Sharing the field among bonds: the XYZ model in a field on a star with three arms

Each site has a spin ½ with Pauli matrices X, Y, Z, and a string is a product of these. Enclose the lowest eigenvalue E₀ of
  (a) H = 4X₁X₂ + 4X₁X₃ + Y₁Y₃ + 4X₁X₄ − Z₁ − 8Z₂ − Z₃ − 8Z₄
  (b) H = −3X₁X₂ + Y₁Y₂ + Z₁Z₂ − 3X₁X₃ + Y₁Y₃ + Z₁Z₃ − 3X₁X₄ + Y₁Y₄ + Z₁Z₄ − 3Z₁ − 6Z₂ − 6Z₃ − 6Z₄
  (c) H = −7X₁X₂ − 2Y₁Y₂ + 2Z₁Z₂ − 7X₁X₃ − 2Y₁Y₃ + 2Z₁Z₃ − 7X₁X₄ − 2Y₁Y₄ + 2Z₁Z₄ − 18Z₁ − 6Z₂ − 6Z₃ − 6Z₄

Bounds are rounded outwards (lower ones down, upper ones up). Percentages come from the rounded numbers as printed.

(a) Giving each term its own lowest eigenvalue, E₀ ≥ −31. On one bond, ZZ = q = ±1 is conserved, so YY = −qXX and the second Z is q times the first. That leaves two anticommuting strings, so xXX + yYY + zZZ with fields −b and −b′ has the lowest level qz − √((x − qy)² + (b + qb′)²), listed below for q = 1 and then −1. Each site's field may be divided among its bonds so as to raise the total. Split H into the left sides of
  4X₁X₂ − 8Z₂ ≥ min(−√(4² + 8²), −√(4² + 8²)) = −4√5
  4X₁X₃ + Y₁Y₃ − Z₁ − Z₃ ≥ min(−√(3² + 2²), −√(5² + 0²)) = −5
  4X₁X₄ − 8Z₄ ≥ −4√5
So E₀ ≥ −5 − 8√5 ≥ −22.8886.

For an upper bound, start from the state with Z₂ = Z₄ = 1, X₁X₃ = Y₁Y₃ = −1. With c = cos θ and s = sin θ, U = exp(iθG/2) has U†PU = cP + i·sPG if P anticommutes with G. Apply U in turn for
  G = X₁Y₂, c₁ = 12/13, s₁ = 5/13
  G = X₁Y₄, c₂ = 12/13, s₂ = 5/13
Only products of the fixed strings have nonzero means in the starting state, so ⟨X₁X₂⟩ = −s₁ = −5/13, ⟨X₁X₃⟩ = −1, ⟨Y₁Y₃⟩ = −c₁c₂ = −144/169, ⟨X₁X₄⟩ = −s₂ = −5/13, ⟨Z₁⟩ = ⟨Z₃⟩ = 0, ⟨Z₂⟩ = c₁ = 12/13, ⟨Z₄⟩ = c₂ = 12/13. This gives ⟨H⟩ = 4·(−5/13) + 4·(−1) − 144/169 + 4·(−5/13) − 8·(12/13) − 8·(12/13) = −3836/169 ≤ −22.6982.

Hence −22.8886 ≤ E₀ ≤ −22.6982, a gap of 0.84% of the trial energy's depth below the spectrum's mean (at 0). Numerically (uncertified) E₀ ≈ −22.7211, so the lower bound has 88% of the slack.

(b) Term by term, E₀ ≥ −36. Split H into the left sides of
  −3X₁X₂ + Y₁Y₂ + Z₁Z₂ − Z₁ − 6Z₂ ≥ min(1 − √(4² + 7²), −1 − √(2² + 5²)) = 1 − √65
  −3X₁X₃ + Y₁Y₃ + Z₁Z₃ − Z₁ − 6Z₃ ≥ 1 − √65
  −3X₁X₄ + Y₁Y₄ + Z₁Z₄ − Z₁ − 6Z₄ ≥ 1 − √65
So E₀ ≥ 3 − 3√65 ≥ −21.1868.

For an upper bound, start from the state with Z₁ = Z₂ = Z₃ = Z₄ = 1. Apply U in turn for
  G = X₁Y₃, c₁ = 15/17, s₁ = −8/17
  G = X₁Y₄, c₂ = 15/17, s₂ = −8/17
  G = X₁Y₂, c₃ = 15/17, s₃ = −8/17
Then ⟨X₁X₂⟩ = −s₃ = 8/17, ⟨Y₁Y₂⟩ = c₁c₂s₃ = −1800/4913, ⟨Z₁Z₂⟩ = c₁c₂ = 225/289, ⟨X₁X₃⟩ = −s₁ = 8/17, ⟨Y₁Y₃⟩ = s₁c₂c₃ = −1800/4913, ⟨Z₁Z₃⟩ = c₂c₃ = 225/289, ⟨X₁X₄⟩ = −s₂ = 8/17, ⟨Y₁Y₄⟩ = c₁s₂c₃ = −1800/4913, ⟨Z₁Z₄⟩ = c₁c₃ = 225/289, ⟨Z₁⟩ = c₁c₂c₃ = 3375/4913, ⟨Z₂⟩ = c₃ = 15/17, ⟨Z₃⟩ = c₁ = 15/17, ⟨Z₄⟩ = c₂ = 15/17. This gives ⟨H⟩ = −3·(8/17) − 1800/4913 + 225/289 − 3·(8/17) − 1800/4913 + 225/289 − 3·(8/17) − 1800/4913 + 225/289 − 3·(3375/4913) − 6·(15/17) − 6·(15/17) − 6·(15/17) ≤ −20.9419.

Hence −21.1868 ≤ E₀ ≤ −20.9419, a gap of 1.2% of the trial energy's depth below the spectrum's mean (at 0). Numerically E₀ ≈ −20.9580, so the lower bound has 93% of the slack.

(c) Term by term, E₀ ≥ −69. Split H into the left sides of
  −7X₁X₂ − 2Y₁Y₂ + 2Z₁Z₂ − 6Z₁ − 6Z₂ ≥ min(2 − √(5² + 12²), −2 − √(9² + 0²)) = −11
  −7X₁X₃ − 2Y₁Y₃ + 2Z₁Z₃ − 6Z₁ − 6Z₃ ≥ −11
  −7X₁X₄ − 2Y₁Y₄ + 2Z₁Z₄ − 6Z₁ − 6Z₄ ≥ −11
So E₀ ≥ −33.

Both values of q tie on every bond, as these fields are tuned to make a product state exact. With ⟨Z⟩ = 2/3 and ⟨X⟩ = √5/3 on every site, ⟨H⟩ = −21·(5/9) + 6·(4/9) − 36·(2/3) = −33. The bounds meet, so E₀ = −33.